Density-matrix conditions for the cation of 2,2′-bithiophene in the Hubbard model

The neutral parent is C₈H₆S₂, with the SMILES c1csc(-c2cccs2)c1. Its 10 heavy atoms, numbered in that order, have one π orbital each, and the 11 bonds are 1–2–…–9, 1–10, 4–10 and 5–9. The Hamiltonian is H = −t Σ hᵢⱼ + Σ εᵢnᵢ + U Σ nᵢ↑nᵢ↓, where hᵢⱼ = Σσ (c†ᵢσ cⱼσ + h.c.) hops along a bond. Here t = 1 and U = 1.5, so energies are in units of t. The site energy εᵢ is −1.75 on sulfurs 3 and 9, and 0 elsewhere.

We bound E₀, the lowest energy of this finite lattice model with 11 π electrons and any spin, by minimizing ⟨H⟩ under conditions that every two-electron density matrix obeys. The dual solutions are verified in interval arithmetic.

Bounds are rounded outwards (lower ones down, upper ones up). Gaps, gains and their percentages come from the printed numbers.

The Hückel levels are −2.894, −2.592, −1.252, −1.196, −1, −0.323, 0.845, 1.398, 1.551 and 1.963, so 11 free electrons leave an open shell, with one in the orbital at −0.323. The best determinant found gives E₀ ≤ −13.4277 and a Lanczos vector of spin 1/2 over 52,920 determinants gives E₀ ≤ −13.7107, a correlation energy of 0.2830.

Averaged over spin rotations and the symmetry (1↔7, 2↔8, 3↔9, 4↔5, 6↔10), the one- and two-electron density matrices have 1355 distinct entries, which fix ⟨H⟩ and are tied by ⟨Σnᵢ⟩ = 11 and ⟨c†c(Σnᵢ − 11)⟩ = 0. Condition D asks for ⟨A†A⟩ ≥ 0 for every combination A of products cc, which gives blocks of 55 singlet and 45 triplet pairs. Alone, it lets all 55 electron pairs take the ground state of two electrons with the one-body terms divided by 10. That energy is at least −0.5526 for a singlet and −0.5486 for a triplet, so E₀ ≥ 55×(−0.5526) = −30.3930. This puts 7.70 electrons in one orbital.

Q does the same for c†c†, and G for c†c less a constant, with 100 charge and 100 spin operators. T1 and T2 ask for ⟨A†A + AA†⟩ ≥ 0 with A made of ccc or of c†cc, in which three-electron terms cancel. Here their terms lie on at most two atoms or on one of the 14 connected triples. Symmetry splits the blocks further.

conditions | largest block | seconds | E₀ ≥ | gap/correlation energy
DQ | 30 | 2.5 | −14.543 | 294%
DG | 50 | 7.4 | −13.869 | 56%
DQG | 50 | 8.3 | −13.8157 | 37%
DQG + T1 | 59 | 9.5 | −13.7963 | 30%
DQG + T2 terms within a bond | 50 | 8.4 | −13.8157 | 37%
DQG + T2 terms on any two atoms | 140 | 12 | −13.7938 | 29%
DQG + T1 + T2 | 182 | 23 | −13.7584 | 17%

The optima found violate the missing conditions by these lowest eigenvalues, for A with a unit vector of coefficients over distinct products of spin orbitals.

optimum | Q (singlet, triplet) | G (charge, spin) | T1 (spin ½, 3/2) | T2 (spin ½, 3/2)
D | −4.4, −4.4 | −22, −35 | −3.9, −2.4 | −21, −21
DQ | imposed | −0.18, −0.17 | −0.041, −0.020 | −0.22, −0.18
DG | −0.092, −0.0095 | imposed | −0.034, −0.0021 | −0.042, −0.0066
DQG | imposed | imposed | −0.0038, −0.0035 | −0.0064, −0.0052
DQG + T1 | imposed | imposed | imposed | −0.0043, −0.0046

A most violated T2 operator at the DQG optimum has 3%, 85% and 12% of its weight on one, two and three atoms. Of the 0.0573 that T1 and T2 gain together, T1 alone brings 34% and T2 within bonds 0%. Taking one block out of DQG lowers its unrounded bound by 0.190 for G's spin block, 0.043 for Q's singlets, 0.033 for G's charge block, 0.032 for D's singlets, 0.005 for Q's triplets and 0.004 for D's triplets. Some of the uncertified optimal moments compare with the symmetry-averaged trial state's as follows.

moment | DQ | DQG | all five | trial state
⟨n₁⟩ | 1.050 | 1.053 | 1.051 | 1.052
⟨n₂⟩ | 0.940 | 0.919 | 0.915 | 0.912
⟨n₃⟩ | 1.525 | 1.570 | 1.578 | 1.584
⟨n₄⟩ | 0.964 | 0.949 | 0.947 | 0.945
⟨n₆⟩ | 1.020 | 1.010 | 1.009 | 1.007
⟨n₁↑n₁↓⟩ | 0.144 | 0.219 | 0.223 | 0.228
⟨n₂↑n₂↓⟩ | 0.081 | 0.141 | 0.146 | 0.151
⟨n₃↑n₃↓⟩ | 0.529 | 0.591 | 0.604 | 0.612
⟨n₄↑n₄↓⟩ | 0.101 | 0.167 | 0.177 | 0.184
⟨n₆↑n₆↓⟩ | 0.124 | 0.187 | 0.194 | 0.200
⟨h₁₂⟩ | 1.182 | 1.228 | 1.225 | 1.230
⟨h₁,₁₀⟩ | 1.341 | 1.336 | 1.343 | 1.353
⟨h₂₃⟩ | 1.112 | 1.074 | 1.077 | 1.079
⟨h₃₄⟩ | 0.919 | 0.922 | 0.922 | 0.918
⟨h₄₅⟩ | 0.975 | 1.004 | 1.015 | 1.019
⟨S₁·S₂⟩ | −0.359 | −0.207 | −0.198 | −0.192
⟨S₁·S₁₀⟩ | −0.460 | −0.247 | −0.243 | −0.238
⟨S₂·S₃⟩ | −0.305 | −0.148 | −0.142 | −0.136
⟨S₃·S₄⟩ | −0.197 | −0.107 | −0.098 | −0.093
natural occupation 5 | 1.953 | 1.958 | 1.959 | 1.969
natural occupation 6 | 1.017 | 1.029 | 1.021 | 1.002
natural occupation 7 | 0.047 | 0.036 | 0.033 | 0.030

As the electron number N varies, the first three rungs give these lower bounds.

N | best determinant | trial spin | E₀ ≤ | DQ | DG | DQG | last gap/correlation energy
10 | −13.714 | 0 | −14.038 | −14.804 | −14.143 | −14.116 | 24%
11 | −13.4277 | 1/2 | −13.7107 | −14.543 | −13.869 | −13.8157 | 37%
12 | −12.916 | 0 | −13.219 | −13.942 | −13.326 | −13.256 | 12%
13 | −11.193 | 1/2 | −11.445 | −12.044 | −11.683 | −11.511 | 26%
14 | −9.271 | 0 | −9.527 | −9.949 | −9.739 | −9.550 | 9.0%